A waveguide of width 5 with two bulges

x | 0 | 2 | 4 | 10 | 12 | 15 | 16 | 22 | 28 | 32 | 34
ceiling | 5 | 6 | 2 | 2 | 3 | 5 | 6 | 6 | 6 | 5 | 0
floor | 0 | −1 | −3 | −2 | −1 | 0 | −2 | −3 | −3 | −4 | −5

Two hard walls run straight between these heights, and level beyond them. Bound the eigenvalues λₙ of −∇² below the continuum.

Bounds are rounded outwards (lower ones down, upper ones up), and all levels with the potential V are rounded down. Gaps and percentages come from the printed numbers.

The continuum's edge is π²/25 = 0.3947842. A cross-section of width w costs at least V = π²/w², so the lowest level of −f″ + Vf is a lower bound. Trial states f(x) times the local transverse ground state instead see W = V + (π²(a² + ab + b²)/3 + (a − b)²/4)/w², where a and b are the floor's and ceiling's slopes. So every level of −f″ + Wf is an upper bound (Born–Huang).

x | w | a, b | Ww²
0 to 2 | 5 to 7 | −1/2, 1/2 | 13π²/12 + 1/4 = 10.94
2 to 4 | 7 to 5 | −1, −2 | 10π²/3 + 1/4 = 33.15
4 to 10 | 5 to 4 | 1/6, 0 | 109π²/108 + 1/144 = 9.968
10 to 12 | 4 | 1/2, 1/2 | 5π²/4 = 12.34
12 to 15 | 4 to 5 | 1/3, 2/3 | 34π²/27 + 1/36 = 12.46
15 to 16 | 5 to 8 | −2, 1 | 2π² + 9/4 = 21.99
16 to 22 | 8 to 9 | −1/6, 0 | 109π²/108 + 1/144 = 9.968
22 to 28 | 9 | 0, 0 | π² = 9.870
28 to 32 | 9 | −1/4, −1/4 | 17π²/16 = 10.49
32 to 34 | 9 to 5 | −1/2, −5/2 | 43π²/12 + 1 = 36.37

At the energy edge − κ², the solution that decays on the left starts with f′/f = κ. By Sturm, a level lies lower exactly if f has a node or ends with f′/f < −κ. In unit steps, integrate with each step's least V at κ = 0.51, and with its largest W at κ = 0.48. The integration carries unrounded values.

to x | w there | least V | f′/f | largest W | f′/f
1 | 6 | 0.274 | 0.432 | 0.438 | 0.507
2 | 7 | 0.201 | 0.350 | 0.304 | 0.431
3 | 6 | 0.201 | 0.309 | 0.921 | 0.773
4 | 5 | 0.274 | 0.342 | 1.326 | 1.037
5 | 29/6 | 0.395 | 0.442 | 0.427 | 0.654
6 | 14/3 | 0.422 | 0.502 | 0.458 | 0.577
7 | 9/2 | 0.453 | 0.543 | 0.492 | 0.574
8 | 13/3 | 0.487 | 0.578 | 0.531 | 0.596
9 | 25/6 | 0.526 | 0.611 | 0.574 | 0.628
10 | 4 | 0.568 | 0.646 | 0.623 | 0.664
11 | 4 | 0.617 | 0.682 | 0.771 | 0.753
12 | 4 | 0.617 | 0.691 | 0.771 | 0.773
13 | 13/3 | 0.526 | 0.643 | 0.779 | 0.782
14 | 14/3 | 0.453 | 0.589 | 0.663 | 0.724
15 | 5 | 0.395 | 0.537 | 0.572 | 0.661
16 | 8 | 0.154 | 0.363 | 0.880 | 0.808
17 | 49/6 | 0.148 | 0.276 | 0.156 | 0.442
18 | 25/3 | 0.142 | 0.222 | 0.149 | 0.295
19 | 17/2 | 0.137 | 0.184 | 0.144 | 0.212
20 | 26/3 | 0.131 | 0.152 | 0.138 | 0.152
21 | 53/6 | 0.126 | 0.125 | 0.133 | 0.104
22 | 9 | 0.122 | 0.100 | 0.128 | 0.061
23 | 9 | 0.122 | 0.079 | 0.122 | 0.017
24 | 9 | 0.122 | 0.061 | 0.122 | −0.026
25 | 9 | 0.122 | 0.045 | 0.122 | −0.071
26 | 9 | 0.122 | 0.031 | 0.122 | −0.123
27 | 9 | 0.122 | 0.018 | 0.122 | −0.190
28 | 9 | 0.122 | 0.005 | 0.122 | −0.289
29 | 9 | 0.122 | −0.008 | 0.129 | −0.458
30 | 9 | 0.122 | −0.021 | 0.129 | −0.920
31 | 9 | 0.122 | −0.035 | 0.129 | −13.8
32 | 9 | 0.122 | −0.050 | 0.129 | node
33 | 7 | 0.122 | −0.066 | 0.742 | –
34 | 5 | 0.201 | −0.0004 | 1.455 | –

The first ends above −0.51 with no node, so no level is below 0.1346. The second has a node, so λ₁ ≤ 0.1644. These and finer steps give these levels, where with V only the first is a bound:

step | levels with V | with W
1 | 0.1439, 0.2058, 0.2985, 0.3425 | 0.1557, 0.2482, 0.38892
1/4 | 0.1454, 0.2108, 0.3077, 0.3611 | 0.1538, 0.2411, 0.3729
1/32 | 0.1459, 0.2125, 0.3109, 0.3669 | 0.1533, 0.2393, 0.3689

Cutting off a lead 1.5 widths down with a Robin wall of coefficient κ leaves a tail that costs at least its threshold minus κ². So λₙ is at least the smaller of that and the cut region's n-th level, which finite elements bound by Lehmann–Goerisch. The same functions, with tails that decay at the rate κ, give upper bounds. Binding is the edge minus the upper bound.

n | κ | lower | upper | binding/edge | gap/binding
1 | 0.4925 | 0.152156 | 0.152157 | 61.5% | 0.00041%
2 | 0.4001 | 0.234606 | 0.234608 | 40.6% | 0.0012%
3 | 0.205 | 0.352739 | 0.352744 | 10.6% | 0.012%

Neumann cuts at x = 0 and 34 leave level 4 at or above 0.4594, so exactly three levels lie below the edge. Of the binding energies of the first three, in steps of 1/32, V gives 103%, 114% and 200%, and W gives 100%, 97% and 62%. The stepped V also has one spurious level.